Branching on symmetry in a 2-RDM bound: 10 electrons in 8 orbitals of 1,2,4-triazole with its N4–H8 bond stretched to 1.20 Å

1,2,4-triazole (C₂H₃N₃, SMILES c1nc[nH]n1, with its heavy atoms numbered from the left), with its N4–H8 bond stretched from 1.01 to 1.20 Å. Bond lengths in Å: N2–C3 1.31; C3–N4 1.35; N4–N5 1.34. We keep 10 electrons in 8 localized RHF/6-31G* orbitals, and freeze the other 26. Filled in the mean field: 1 = σ(N4–N5), 2 = σ(N4–H8), 3 = sp(N5), 4 = π(C3–N4), 5 = π(N2–C3). Empty: 6 = π*(N2–C3–N4), 7 = σ*(N4–H8), 8 = σ*(N4–N5).

H = Σ h_pq E_pq + ½ Σ (pq|rs)(E_pq E_rs − δ_qr E_ps), where E_pq = a_p†a_q + b_p†b_q, and a and b annihilate up and down electrons. Our bounds are for this finite model, defined by these rounded integrals, with h_pq = h_qp, (pq|rs) = (qp|rs) = (rs|pq) and all others zero. Repulsion integrals under 15 were replaced by their mean field. All energies are in millihartree.
h11 = −5202, h22 = −4360, h33 = −3907, h44 = −4161, h55 = −2893, h66 = −3001, h77 = −3352, h88 = −4040, h12 = −196, h13 = −181, h17 = −10, h18 = −172, h23 = −38, h27 = −698, h28 = −114, h37 = 23, h38 = 225, h45 = −78, h46 = −483, h56 = 141, h78 = −22
(11|11) = 813, (11|22) = 459, (11|33) = 498, (11|44) = 519, (11|55) = 263, (11|66) = 348, (11|77) = 422, (11|88) = 736, (22|22) = 719, (22|33) = 277, (22|44) = 491, (22|55) = 210, (22|66) = 314, (22|77) = 641, (22|88) = 452, (33|33) = 763, (33|44) = 304, (33|55) = 215, (33|66) = 246, (33|77) = 258, (33|88) = 551, (44|44) = 555, (44|55) = 282, (44|66) = 389, (44|77) = 438, (44|88) = 495, (55|55) = 492, (55|66) = 421, (55|77) = 199, (55|88) = 256, (66|66) = 468, (66|77) = 288, (66|88) = 341, (77|77) = 646, (77|88) = 414, (88|88) = 736
(12|12) = 19, (13|13) = 25, (14|14) = 40, (17|17) = 18, (18|18) = 185, (24|24) = 40, (27|27) = 171, (28|28) = 23, (38|38) = 45, (45|45) = 16, (46|46) = 78, (47|47) = 18, (48|48) = 23, (56|56) = 98, (78|78) = 19
(11|12) = 28, (11|13) = 16, (11|17) = −22, (11|18) = 17, (11|27) = 124, (11|28) = 39, (11|38) = −55, (11|46) = 99, (11|56) = −21, (22|12) = 17, (22|17) = 25, (22|18) = 113, (22|27) = 76, (22|38) = −32, (22|46) = 115, (22|56) = −36, (33|13) = 26, (33|18) = −134, (33|27) = 38, (33|28) = 25, (33|37) = −23, (33|46) = 25, (44|12) = 16, (44|18) = 106, (44|27) = 128, (44|38) = −35, (44|46) = 99, (44|56) = −45, (44|78) = −17, (55|27) = 33, (55|46) = −52, (55|56) = 64, (66|18) = 43, (66|27) = 68, (66|38) = −15, (66|45) = 25, (66|46) = −25, (66|56) = −19, (77|17) = 23, (77|18) = 101, (77|38) = −28, (77|46) = 98, (77|56) = −31, (88|12) = 19, (88|17) = −21, (88|18) = −18, (88|27) = 125, (88|28) = 31, (88|38) = −37, (88|46) = 92, (88|56) = −19
(12|18) = 15, (12|27) = 18, (12|28) = 18, (13|18) = −20, (13|38) = −26, (14|24) = 19, (14|48) = 23, (14|68) = 18, (17|78) = 15, (18|27) = 54, (18|46) = 50, (18|56) = −17, (24|26) = 22, (24|47) = 23, (27|46) = 46, (28|78) = 17, (45|56) = −32

We want a narrow window on the energy E of the lowest singlet. Does symmetry help more than further positivity conditions? The variational 2-RDM (two-electron reduced density matrix) lower bound, or bootstrap, is a semidefinite program. Its unknowns are the one- and two-body moments (expectation values), and it minimizes ⟨H⟩ under conditions that the true state meets. The moments that it finds, the minimizer, need not be those of any state. They can be taken real, and averaged over spin rotations and the changes of orbitals' signs that leave H unchanged. We start with the sum rules ⟨N⟩ = 10, ⟨E_pq N⟩ = 10⟨E_pq⟩ and ⟨S²⟩ = 0, and with ⟨O†O⟩ ≥ 0 for every O that removes two electrons (the P condition), adds two (Q) or moves one (G). Our plan from the start is to branch on a symmetry. In the first step we compare that with some cheap conditions, and then we set a target for the gap. At each later step we try further conditions, going on to larger ones, up to a limit, if none gains much. We shortlist them by their results, and from that list keep the cheapest that meets the target, or else the cheapest that gains at least nine tenths as much as the best.

For orbital 1, say, α1 = a1†a1, β1 = b1†b1, α1′ = 1 − α1, n1 = E11, m1 = 2 − n1, S1 is its spin, and z1, s1 and d1 project on zero, single and double occupation. A configuration lists the number of electrons in each orbital. The upper bound comes from a trial state, here the lowest singlet eigenvector, at −23975.708. Its main configurations, with their weights rounded down, are 22222000 95.9%, 20222020 1.1%, 22220200 1.0%, 02222002 0.57%, 22202200 0.36%, 21212110 0.23%. Numbers are computed in floating point unless they are called proved. Proved bounds are rounded outwards. Unproved energies and gains can be off by 1 in their last digit, as we round them so that they add up. Working uses the printed numbers, an expectation value given without working uses the unrounded moments, and a 0 may be a small number rounded.

Step 1. P, Q and G give −23978.965, which leaves a gap of 3.257. We show a few of the moments, rounded, in units of 10⁻⁴. We mostly pick ones that differ a lot from the trial state's, or that a test below depends on.
moment | meaning | trial state | minimizer
z4 | π(C3–N4) empty | 41 | 61
m2m5 | holes in σ(N4–H8) times holes in π(N2–C3) | 7 | 292
m5n7 | holes in π(N2–C3) times electrons in σ*(N4–H8) | 7 | 291
n6n7 | electrons in π*(N2–C3–N4) times electrons in σ*(N4–H8) | 36 | 331
S4·S6 | spin correlation of π(C3–N4) and π*(N2–C3–N4) | −36 | −33
E64² | a pair from π(C3–N4) to π*(N2–C3–N4) | −1215 | −1364
E72² | a pair from σ(N4–H8) to σ*(N4–H8) | −2146 | −2211
Against the trial state, the minimizer changes the terms of H that move no electrons by +5.20. Among the others, it saves most on moving a pair from π(C3–N4) to π*(N2–C3–N4) (−1.17), then a pair from σ(N4–H8) to σ*(N4–H8) (−1.10), then a pair from σ(N4–H8) to σ*(N4–N5) (−0.72).
With K = n6 + n7 + n8 electrons excited, ⟨K(K − 1)⟩/⟨K⟩ would be 1 for double excitations alone. It is 1.05 in the trial state and 2.17 in the minimizer, whose excitations come in larger bunches.

To find the numbered tests, we scan thousands of simple inequalities at the minimizer, and pick a few that it breaks, favouring short ones with a large estimated gain.

(1) An odd number of electrons in π*(N2–C3–N4) leaves a net spin. With Y = n6 − 1 and T = 2 S4 + S6, Y + 2Tz is odd, so its square is at least 1, and averaging over rotations gives 3Y² + 4T² ≥ 3.
⟨Y²⟩ = ⟨1 − n6 + 2 d6⟩ = 10000 − 381 + 2(159) = 9937
⟨T²⟩ = ⟨3 s4 + ¾ s6 + 4 S4·S6⟩ = 3(38) + ¾(63) + 4(−33) = 29.25
⟨3Y² + 4T² − 3⟩ = 3(9937) + 4(29.25) − 30000 = −72, which is impossible. The trial state gives 10.2.

Erdahl's T1 condition is ⟨O†O + OO†⟩ ≥ 0 for any sum O of products of three annihilators. The three-body terms cancel. T2 is like T1, but for products of a creator followed by two annihilators. Three sets in braces give the orbitals for each of O's three factors. Doublet or quartet limits O to that spin. We can ask that a few orbitals have a positive reduced density matrix, with only the electron numbers and spins that the other orbitals can complete. Its higher moments are new unknowns, shared with any other condition on those orbitals.
A condition's cost is its number of Lagrange multipliers: one for an equation or inequality, and r(r + 1)/2 for each spin block with r rows, which makes 6304 for P, Q and G. Its least eigenvalue is that of its matrix at the current minimizer, in the moments' units, with a row for each distinct product of operators. Its gain is the rise in the bound when we add it and solve again. A density matrix has a row for each allowed state. Higher moments are chosen to make the least eigenvalue as large as possible, even where kept conditions share them.
To search for good orbitals for a type of condition, we estimate the gains of many choices, solve with up to three of the most promising, and list the best. Other candidates may just take the orbitals of a numbered test. In all we solve with 10 conditions, and list 6.
condition | cost | least eigenvalue | gain
(1) alone | 1 | – | 0.038
(1) for every choice of orbitals | 56 | – | 0.039
T2 on {2,4,7}†{2,7}{4,6} | 378 | −18 | 0.377
quartet T2 on {1,2,4,6,7}†{2,6,7}{4,6,7} | 465 | −25 | 0.550
density matrix of {1,2,7,8} | 902 | −0.66 | 0.896
T1 on {2,4,6}{1,2,7,8}{1,2,7,8} | 1110 | −33 | 0.653

Now consider symmetry. Every term of H changes the number of electrons in {4,5,6} by an even amount, so an eigenstate can be taken to have a definite parity there, which is that of the number of singly occupied orbitals.
{4,5,6} is even in the trial state, which requires four inequalities. The minimizer does worst on s4 + s5 − s6 ≥ 0, with ⟨s4 + s5 − s6⟩ = 38 + 13 − 63 = −12, which shows that it mixes in the other parity.

We can add the density matrix of such a set with both parities, or branch: solve once with only its even states and once with only its odd ones, and take the lower of the two bounds.
orbitals | both parities | even | odd | gain
{4,5,6} | −23978.648 | −23978.566 | −23598.376 | 0.399
As planned, we branch on {4,5,6}, which gains less than the best of the conditions above, even though we put a low cap on their cost. The density matrix with both parities already gives 0.317 of that gain. Adding all of T1 instead would gain 1.800 at a cost of 15792. The odd branch is already above the trial state, so only the even one needs more work, and its gap is 2.858. We set a target of 0.5. From now on, a density matrix keeps only the states that can occur in that branch.

Step 2.
moment | meaning | trial state | minimizer
m2m5 | holes in σ(N4–H8) times holes in π(N2–C3) | 7 | 309
m2n6 | holes in σ(N4–H8) times electrons in π*(N2–C3–N4) | 36 | 353
m2n7 | holes in σ(N4–H8) times electrons in σ*(N4–H8) | 514 | 563
E72² | a pair from σ(N4–H8) to σ*(N4–H8) | −2146 | −2211
E87² | a pair from σ*(N4–H8) to σ*(N4–N5) | 30 | 90
⟨K(K − 1)⟩/⟨K⟩ is 2.19, against 1.05 in the trial state.

The negative eigenvalues of the whole T1 matrix, over spin orbitals, add up to −1011 in those units, with most weight on products of the orbitals 266 (8%), 247 (8%), 577 (7%) and 128 (6%). Those of T2 add up to −7137, led by 2†57 (4%), 5†26 (4%), 6†57 (3%) and 7†27 (2%).

(2) This tests the amplitude for moving a pair from σ*(N4–H8) to σ*(N4–N5) with the T1 operators u = a2a7b7 and v = a2a8b8, writing (u,v) for ⟨u†v + vu†⟩.
(u,u) = ⟨α2α7β7 + α2′α7′β7′⟩ = ⟨½ m2 + d7 − ½ m2n7⟩ = ½(300) + 134 − ½(563) = 2.5
(v,v) = ⟨α2α8β8 + α2′α8′β8′⟩ = ⟨½ m2 + d8 − ½ m2n8⟩ = ½(300) + 83 − ½(112) = 177
(u,v) = ⟨a8†b8†b7a7⟩ = ⟨½ E87²⟩ = ½(90) = 45
For O = 5u − v, (O,O) = 25(2.5) + 177 − 10(45) = −210.5, which is impossible. The trial state gives 132. Mixing in 210.5/342.5 ≈ 61% of the trial state would repair it, so alone it can close at most that much of the gap.

T2′ extends T2 by letting each of its two squares add its own single annihilators, on any of the same orbitals, to O. Braces limit O to some orbitals.
We solve with 11 conditions, and list 6.
condition | cost | least eigenvalue | gain
(2) alone | 1 | – | 0.125
T2′ on {2,7,8} | 606 | −16 | 0.218
T1 on {1,2,4,7,8} | 875 | −20 | 0.588
density matrix of {1,2,7,8} | 902 | −0.68 | 0.904
quartet T2 on {1,2,4,7,8}†{1,4,6,7}{2,4,6,7} | 1275 | −24 | 0.684
T2 on {1,2,4,6}†{6,7}{1,2,4} | 1476 | −31 | 0.498
We keep the density matrix of {1,2,7,8}, and the gap falls to 1.954.

Step 3.
moment | meaning | trial state | minimizer
m2n6 | holes in σ(N4–H8) times electrons in π*(N2–C3–N4) | 36 | 345
n6n7 | electrons in π*(N2–C3–N4) times electrons in σ*(N4–H8) | 36 | 335
E64² | a pair from π(C3–N4) to π*(N2–C3–N4) | −1215 | −1303
E72² | a pair from σ(N4–H8) to σ*(N4–H8) | −2146 | −2206
E62E24 | electrons from σ(N4–H8) to π*(N2–C3–N4) and from π(C3–N4) to σ(N4–H8) | 9 | −22
⟨K(K − 1)⟩/⟨K⟩ is 1.94, against 1.05 in the trial state.

The negative eigenvalues of T1 add up to −581, led by 266 (12%), 247 (9%), 267 (9%) and 577 (8%). Those of T2 add up to −4867, led by 2†57 (4%), 5†26 (4%), 6†57 (3%) and 7†27 (3%).

(3) This tests the amplitude for moving two electrons from σ(N4–H8) and π*(N2–C3–N4) to π(C3–N4) and σ*(N4–H8) with the T1 operators u = a2b6a7, v = b2a4a7, w = a2b2a6 and x = a2a4b7.
(u,u) = ⟨α2β6α7 + α2′β6′α7′⟩ = ⟨½ m2 − ¼ m2n6 − ¼ m2n7 + ¼ n6n7 − ⅓ S2·S6 + ⅓ S2·S7 − ⅓ S6·S7⟩ = −2, which is already impossible
(v,v) = ⟨β2α4α7 + β2′α4′α7′⟩ = ⟨½ n7 + ¼ m2m4 − ¼ m2n7 − ¼ m4n7 − ⅓ S2·S4 − ⅓ S2·S7 + ⅓ S4·S7⟩ = 17
(w,w) = ⟨α2β2α6 + α2′β2′α6′⟩ = ⟨½ n6 + z2 − ½ m2n6⟩ = 142
(x,x) = ⟨α2α4β7 + α2′α4′β7′⟩ = ⟨½ n7 + ¼ m2m4 − ¼ m2n7 − ¼ m4n7 + ⅓ S2·S4 − ⅓ S2·S7 − ⅓ S4·S7⟩ = 29
(u,v) = ⟨−a2†b6†b2a4⟩ = ⟨⅙ E64m2 − ⅓ E62E24⟩ = 9
(u,w) = ⟨a7†b6†b2a6⟩ = ⟨⅙ E72n6 + ⅓ E62E76⟩ = 7
(u,x) = ⟨−a7†b6†b7a4⟩ = ⟨−⅙ E64n7 − ⅓ E74E67⟩ = −9
(v,w) = ⟨−a4†a7†a6a2⟩ = ⟨−⅙ E42E76 + ⅙ E72E46⟩ = 52
(v,x) = ⟨−a2†b7†b2a7⟩ = ⟨⅔ S2·S7⟩ = −20
(w,x) = ⟨−a4†b7†b2a6⟩ = ⟨−⅙ E42E76 − ⅓ E72E46⟩ = −59
For O = 5u − 4v + 2w + 2x, (O,O) = 25(−2) + 16(17) + 4(142) + 4(29) − 40(9) + 20(7) + 20(−9) − 16(52) − 16(−20) + 8(−59) = −478, which is impossible. The trial state gives 650. So alone it can close at most 478/1128 ≈ 42% of the gap.

We solve with 20 conditions, and list 12.
condition | cost | least eigenvalue | gain
(3) alone | 1 | – | 0.049
(3) with any coefficients | 10 | −10 | 0.054
T2′ on {2,5,6} | 606 | −96 | 0.122
T1 on {2,4,5,6,7} | 875 | −40 | 0.228
density matrices of {2,4,5,6} and {2,4,6,7} | 1127 | −4.5 | 0.578
quartet T2 on {1,2,4,7,8}†{1,4,6,7}{2,4,6,7} | 1275 | −21 | 0.368
quartet T2 on {1,2,4,6,7} | 1275 | −24 | 0.394
T2 on {2,4,6,7}†{2,4}{6,7,8} | 1476 | −26 | 0.309
T1 on {2,4,7}{1,2,4,6}{2,6,7,8} | 1675 | −25 | 0.280
T2′ on {1,2,4,6,7,8}†{2,4}{6,7} | 2130 | −30 | 0.380
T1 on {1,2,4,6,7,8} | 2695 | −25 | 0.349
T2 on {2,4,6,7}†{2,4,7}{2,6,7,8} | 3906 | −50 | 0.421
We keep the density matrices of {2,4,5,6} and {2,4,6,7}, and the gap falls to 1.376.

Step 4.
moment | meaning | trial state | minimizer
m3n6 | holes in sp(N5) times electrons in π*(N2–C3–N4) | 1 | 43
m4n8 | holes in π(C3–N4) times electrons in σ*(N4–N5) | 31 | 98
n6n8 | electrons in π*(N2–C3–N4) times electrons in σ*(N4–N5) | 33 | 110
E64² | a pair from π(C3–N4) to π*(N2–C3–N4) | −1215 | −1276
E83² | a pair from sp(N5) to σ*(N4–N5) | −492 | −610
Against the trial state, the minimizer changes the terms of H that move no electrons by +2.96. Among the others, it saves most on moving a pair from sp(N5) to σ*(N4–N5) (−0.53), then a pair from π(C3–N4) to π*(N2–C3–N4) (−0.48), then two electrons from σ(N4–H8) and π(C3–N4) to π*(N2–C3–N4) and σ*(N4–H8) (−0.45).
⟨K(K − 1)⟩/⟨K⟩ is 1.27, against 1.05 in the trial state.

The negative eigenvalues of T1 add up to −223, led by 148 (8%), 467 (8%), 466 (6%) and 188 (6%). Those of T2 add up to −1680, led by 6†18 (5%), 4†36 (5%), 1†46 (3%) and 4†46 (3%).

We solve with 12 conditions, and list 7.
condition | cost | least eigenvalue | gain
density matrix of {3,4,6,7} | 868 | −0.25 | 0.181
T1 on {1,3,8}{4,5,6}{1,3,7,8} | 1206 | −11 | 0.090
T2 on {3,4,6,8}†{7,8}{1,2,3,4,8} | 3592 | −11 | 0.164
T2 on {2,4,6,7}†{2,4,7}{2,6,7,8} | 3906 | −0.67 | 0.004
T1 on {1,3,7,8}{1,4,6,8}{2,3,4,6,7,8} | 5026 | −12 | 0.250
T1 on {1,2,3,4,6,7,8} | 6958 | −12 | 0.295
quartet T2 on {1,2,3,4,6,8}†{1,3,4,6,7,8}{2,3,4,6,7,8} | 8001 | −17 | 0.430
The last addition has cut the gain of T2 on {2,4,6,7}†{2,4,7}{2,6,7,8} from 0.421 to 0.004. We keep quartet T2 on {1,2,3,4,6,8}†{1,3,4,6,7,8}{2,3,4,6,7,8}, and the gap falls to 0.946.

Step 5.
moment | meaning | trial state | minimizer
m3n6 | holes in sp(N5) times electrons in π*(N2–C3–N4) | 1 | 16
m4n8 | holes in π(C3–N4) times electrons in σ*(N4–N5) | 31 | 52
n6n8 | electrons in π*(N2–C3–N4) times electrons in σ*(N4–N5) | 33 | 66
E72E64 | electrons from σ(N4–H8) to σ*(N4–H8) and from π(C3–N4) to π*(N2–C3–N4) | −984 | −1025
E81E72 | electrons from σ(N4–N5) to σ*(N4–N5) and from σ(N4–H8) to σ*(N4–H8) | −737 | −766

The negative eigenvalues of T1 add up to −50, led by 567 (22%), 188 (10%), 178 (7%) and 568 (7%). Those of T2 add up to −409, led by 1†56 (3%), 5†56 (3%), 5†58 (3%) and 4†56 (3%).

We solve with 11 conditions, and list 10.
condition | cost | least eigenvalue | gain
density matrices of {1,2,3}, {1,2,4}, {1,2,5} and {2,3,7} | 420 | −0.02 | 0.003
density matrix of {1,3,4,8} | 875 | −0.05 | 0.086
T1 on {1,2,3,4,6,7,8} | 6958 | −2.1 | 0.126
doublet T2 on {1,4,5,6,8}†{1,2,6,8}{1,4,5,6} | 9870 | −3.2 | 0.020
T2′ on {1,2,3,7,8} | 10455 | −1.2 | 0.052
all of T1 | 15792 | −5.4 | 0.167
T2 on {1,3,4,5,6,8}†{4,5,6,8}{3,4,5,6,7} | 20961 | −2.8 | 0.044
doublet T2 on {1,2,3,4,5,6}†{4,5,6,7,8}{3,4,5,6,7,8} | 22155 | −5.2 | 0.141
T2′ on {1,2,3,4,7,8} | 30201 | −3.4 | 0.184
T2′ on {1,2,3,4,6,8}†{1,2,4,6,7,8}{1,2,3,4,6,7,8} | 53754 | −8.2 | 0.470
We keep T2′ on {1,2,3,4,6,8}†{1,2,4,6,7,8}{1,2,3,4,6,7,8}, and the gap falls to 0.476.

That meets the target. Without branching, the same additions and the density matrix of {4,5,6} with both parities would leave 0.497. For comparison, the even branch would leave 1.412 with all of T1 at a cost of 15792, or 0.105 with all of T2′ at a cost of 164856.

For the conditions that we kept, the Lagrange multipliers write H as a constant plus terms with nonnegative expectation values (a sum-of-squares certificate, too long to print). Rounding them and the trial state, checking in exact arithmetic and rounding the result outwards proves that the odd branch is at least −23598.377, and that −23976.185 ≤ E ≤ −23975.708.
Evaluating the certificate in the trial state shows where the remaining gap is, rounded so as to add up: 0.007 in P, 0.021 in Q, 0.258 in G, 0.017 in the density matrix of {1,2,7,8}, 0.047 in the density matrices of {2,4,5,6} and {2,4,6,7}, 0.003 in quartet T2 on {1,2,3,4,6,8}†{1,3,4,6,7,8}{2,3,4,6,7,8} and 0.123 in T2′ on {1,2,3,4,6,8}†{1,2,4,6,7,8}{1,2,3,4,6,7,8}. The other condition has under 0.001.